Handy–Bessis bounds for the potential 3x² on −2 < x < 2

A particle is held in −2 < x < 2 by hard walls, where ψ = 0. It has H = p² + V, with V = 3x² and ħ = 2m = 1. Bound the lowest level, E₀.

Bounds, including derived ones, are rounded outwards (lower ones down, upper ones up). Widths and widening factors come from the printed numbers.

The lowest state has no node, so μₜ = ∫xᵗψ dx are the moments of a positive measure. For a test function h, (H − E)h = R with
  R = −h″ + (3x² − E)h.
At E = E₀, ∫Rψ dx = −σh(−2) − σh(2), where σ = |ψ′| at x = 2. Taking h = xᵗ for even t gives
  3μₜ₊₂ − Eμₜ − t(t − 1)μₜ₋₂ + 2σ·2ᵗ = 0
With μ₀ = 1, in terms of E and μ₂,
  σ = 0.5E − 1.5μ₂
  μ₄ = (2 − 4E + 12μ₂ + Eμ₂)/3
  μ₆ = (−46E − 4E² + 180μ₂ + 12Eμ₂ + E²μ₂)/9
  μ₈ = (180 − 936E − 46E² − 4E³ + 2808μ₂ + 270Eμ₂ + 12E²μ₂ + E³μ₂)/27
  μ₁₀ = (−14460E − 1608E² − 46E³ − 4E⁴ + 50976μ₂ + 4824Eμ₂ + 438E²μ₂ + 12E³μ₂ + E⁴μ₂)/81

Their Hankel matrix must be positive, also when weighted by 4 − x². For instance,
  μ₄ − μ₂² = (2 − 4E + 12μ₂ + Eμ₂ − 3μ₂²)/3 ≥ 0
  μ₂μ₆ − μ₄² = (−4 + 16E − 16E² − 48μ₂ + 46Eμ₂ + 4E²μ₂ + 36μ₂² − 12Eμ₂²)/9 ≥ 0
Where that fails, some h has R > 0 and is not negative at a wall, which the integral above forbids at E₀. At E = 0.8,
  h = x⁴ − 5x² + 10
  h″ = 12x² − 10
  R = 3x⁶ − 15.8x⁴ + 22x² + 2
R is positive for −2 < x < 2, with minimum 2.0 at x = 0. As h > 0 too, the local energy E + R/h exceeds E, and E₀ > 0.8 (Barta).
At E = 1.727,
  h = −x¹⁰ + 14x⁸ − 90x⁶ + 345x⁴ − 816x² + 944.5
  h″ = −90x⁸ + 784x⁶ − 2700x⁴ + 4140x² − 1632
  R = −3x¹² + 43.727x¹⁰ − 204.178x⁸ + 406.43x⁶ − 343.815x⁴ + 102.732x² + 0.8485
R is positive for −2 < x < 2, with minimum 0.85 at x = 0. Also h > 0, so E₀ > 1.727.
At E = 3.6,
  h = −x⁴ + 6x² − 7
  h″ = −12x² + 12
  R = −3x⁶ + 21.6x⁴ − 30.6x² + 13.2
R is positive for −2 < x < 2, with minimum 0.95 at x ≈ ±0.929. Here h(2) = 1, and h changes sign at x ≈ ±1.26. Kept only where h < 0, so that hR < 0, the test function is a trial state of energy below E, so E₀ < 3.6.
At E = 1.82,
  h = −x⁸ + 11x⁶ − 50x⁴ + 124x² − 138.7
  h″ = −56x⁶ + 330x⁴ − 600x² + 248
  R = −3x¹⁰ + 34.82x⁸ − 114.02x⁶ + 133x⁴ − 41.78x² + 4.434
R is positive for −2 < x < 2, with minimum 0.54 at x ≈ ±0.456. Here h(2) = 5.3, and h changes sign at x ≈ ±1.75, so E₀ < 1.82.
The table has the best bounds found as more moments are used, each with an exactly checked h. Diagonalization guides the search for E. The interval's width is relative to the first excitation energy, E₁ − E₀ ≈ 3.56.

moments up to | largest parity block | E₀ | width | seconds
x² | 1 | ≥ −0.1 | — | 0.04
x⁴ | 2 | ≥ 0.4 | — | 0.04
x⁶ | 2 | [1.0, 3.1] | 0.59 | 0.05
x⁸ | 3 | [1.53, 2.3] | 0.22 | 0.06
x¹⁰ | 3 | [1.65, 1.80] | 0.042 | 0.05
x¹² | 4 | [1.731, 1.758] | 0.0076 | 0.05
x¹⁴ | 4 | [1.7388, 1.7430] | 0.0012 | 0.06
x¹⁶ | 5 | [1.74106, 1.74160] | 1.5×10⁻⁴ | 0.06
x²⁰ | 6 | [1.7412899, 1.7412962] | 1.8×10⁻⁶ | 0.09
x²⁴ | 7 | [1.74129260, 1.74129266] | 1.7×10⁻⁸ | 0.1

With moments up to x¹⁰: leaving out the matrix weighted by 4 − x² widens the interval to [1.57, 2.3], by a factor of 4.9.

Let E* be the lowest level for odd states. With test functions x h, and now μₜ = ∫xᵗ x ψ dx and σ = x |ψ′| at x = 2,
  R = −h″ − 2x⁻¹h′ + (3x² − E)h
  3μₜ₊₂ − Eμₜ − t(t + 1)μₜ₋₂ + 2σ·2ᵗ = 0
  σ = 0.5E − 1.5μ₂
  μ₄ = (6 − 4E + 12μ₂ + Eμ₂)/3
  μ₆ = (−42E − 4E² + 204μ₂ + 12Eμ₂ + E²μ₂)/9
At E = 5.24,
  h = −x¹⁰ + 15x⁸ − 100x⁶ + 387.5x⁴ − 915x² + 1045
  h′ = −10x⁹ + 120x⁷ − 600x⁵ + 1550x³ − 1830x
  h″ = −90x⁸ + 840x⁶ − 3000x⁴ + 4650x² − 1830
  R = −3x¹² + 50.24x¹⁰ − 268.6x⁸ + 606.5x⁶ − 575.5x⁴ + 179.6x² + 14.2
R is positive for −2 < x < 2, with minimum 3.3 at x ≈ ±0.981. Also h > 0, so E* > 5.24.
At E = 5.5,
  h = −x⁸ + 13x⁶ − 70x⁴ + 194x² − 231.9
  h′ = −8x⁷ + 78x⁵ − 280x³ + 388x
  h″ = −56x⁶ + 390x⁴ − 840x² + 388
  R = −3x¹⁰ + 44.5x⁸ − 209.5x⁶ + 421x⁴ − 362.7x² + 111.45
R is positive for −2 < x < 2, with minimum 0.57 at x ≈ ±0.920. Here h(2) = 0.1, and h changes sign just inside the walls, so E* < 5.5.
Moments up to x²⁴ put E* in [5.30311478, 5.30311496], and E* − E₀ in [3.56182212, 3.56182236].